Width of the second band of the optical superlattice 6 cos 4x + 6 cos 6x

An atom on the infinite line has H = −d²/dx² + V with V = 6 cos 4x + 6 cos 6x, of period π, in recoil units. Bound the width of band 2, counting the lowest as 1.

Bounds are rounded outwards (lower ones down, upper ones up). Percentages, and bounds on the width for this V, come from the printed numbers.

V is even, so by Floquet theory gap n lies between the levels aₙ and bₙ that grow out of cos nx and sin nx. Band 2 runs from max(a₁, b₁) to min(a₂, b₂), and bounding all four as below shows that these are b₁ and b₂. Subdividing the period proves V ≥ v = −9.81, against −12 from the amplitudes alone.

b₁ is the lowest level among sin x, sin 3x, sin 5x, …, where
V sin x = −3 sin 3x + 3 sin 7x
V sin 3x = −3 sin x − 3 sin 3x + 3 sin 7x + 3 sin 9x
V sin 5x = 3 sin 9x + 3 sin 11x
V sin 7x = 3 sin x + 3 sin 3x + 3 sin 11x + 3 sin 13x
Twice the mean of f(H − E)g, for f and g up to sin 7x, is the matrix

  [1 − E, −3, 0, 3]
  [−3, 6 − E, 0, 3]
  [0, 0, 25 − E, 0]
  [3, 3, 0, 49 − E]

At E = −0.726 its pivots in Gaussian elimination (exact in sign) are 1.73, 1.51, 25.7 and −0.126. As one is negative, min–max gives b₁ < −0.726. On the omitted waves H − E ≥ q² + v − E, where q ≥ 9 is the wave number. So the Schur complement is at least the matrix minus Σ uuᵀ/(q² + v − E), with u each wave's column of couplings. For the lower bound take E = −0.752:

omitted | u | denominator
sin 9x | (0, 3, 3, 0) | 81 − 9.81 + 0.752 = 71.942
sin 11x | (0, 0, 3, 3) | 121 − 9.81 + 0.752 = 111.942
sin 13x | (0, 0, 0, 3) | 169 − 9.81 + 0.752 = 159.942

The entries that change are
(2, 2): 6.752 − 9/71.942 ≈ 6.6269
(2, 3): 0 − 9/71.942 ≈ −0.1251
(3, 3): 25.752 − 9/71.942 − 9/111.942 ≈ 25.5465
(3, 4): 0 − 9/111.942 ≈ −0.0804
(4, 4): 49.752 − 9/111.942 − 9/159.942 ≈ 49.6153

The pivots become 1.75, 1.49, 25.5 and 0.0249. As none is negative, b₁ ≥ −0.752.

b₂ is the lowest level among sin 2x, sin 4x, sin 6x, …, where
V sin 2x = −3 sin 2x − 3 sin 4x + 3 sin 6x + 3 sin 8x
V sin 4x = −3 sin 2x + 3 sin 8x + 3 sin 10x
V sin 6x = 3 sin 2x + 3 sin 10x + 3 sin 12x
V sin 8x = 3 sin 2x + 3 sin 4x + 3 sin 12x + 3 sin 14x
Up to sin 8x the matrix is

  [1 − E, −3, 3, 3]
  [−3, 16 − E, 0, 3]
  [3, 0, 36 − E, 0]
  [3, 3, 0, 64 − E]

At E = −0.011 its pivots are 1.01, 7.11, 16.0 and −0.325. As one is negative, b₂ < −0.011. For the lower bound take E = −0.015:

omitted | u | denominator
sin 10x | (0, 3, 3, 0) | 100 − 9.81 + 0.015 = 90.205
sin 12x | (0, 0, 3, 3) | 144 − 9.81 + 0.015 = 134.205
sin 14x | (0, 0, 0, 3) | 196 − 9.81 + 0.015 = 186.205

The entries that change are
(2, 2): 16.015 − 9/90.205 ≈ 15.9152
(2, 3): 0 − 9/90.205 ≈ −0.0998
(3, 3): 36.015 − 9/90.205 − 9/134.205 ≈ 35.8482
(3, 4): 0 − 9/134.205 ≈ −0.0671
(4, 4): 64.015 − 9/134.205 − 9/186.205 ≈ 63.8996

The pivots become 1.02, 7.05, 16.1 and 0.126. As none is negative, b₂ ≥ −0.015.

So 0.711 ≤ b₂ − b₁ ≤ 0.741. With other numbers of waves in each sector:

waves | b₁ | b₂ | uncertainty/width | time
1 | [−3.2, 1.1] | [−0.8, 1.1] | 844% | 3 ms
2 | [−0.83, −0.40] | [−0.14, 0.43] | 136% | 3 ms
3 | [−0.83, −0.40] | [−0.05, 0.18] | 90% | 2 ms
4 | [−0.752, −0.726] | [−0.0147, −0.0119] | 3.9% | 2 ms
5 | [−0.7491, −0.7480] | [−0.0146, −0.0131] | 0.35% | 2 ms
6 | [−0.74903, −0.74849] | [−0.01443, −0.01426] | 0.097% | 2 ms
7 | [−0.7489979, −0.7489887] | [−0.01441999, −0.01441955] | 0.0013% | 2 ms
8 | [−0.74899745, −0.74899692] | [−0.01441999, −0.01441956] | 0.00013% | 2 ms

The width therefore lies in [0.73457693, 0.73457789], about 24% of the free value 4 − 1.

A band's Wannier function is centred on x = 0 if its two edges have the same parity, and on π/2 otherwise (Kohn, Zak). Certified with up to 24 waves, and rounded outwards:

band | bottom | top | centre
1 | a₀ ≥ −1.66 | a₁ ≤ −1.19 | 0
2 | b₁ ≥ −0.75 | b₂ ≤ −0.01 | 0
3 | a₂ ≥ 6.03 | b₃ ≤ 7.26 | π/2
4 | a₃ ≥ 12.17 | b₄ ≤ 16.34 | π/2

Changing one amplitude:

amplitude of cos 6x | width of band 2
−6 | [0.734, 0.735]
0 | [1.08, 1.09]
3 | [0.927, 0.928]
6 | [0.734, 0.735]
12 | [0.385, 0.386]
18 | [0.180, 0.181]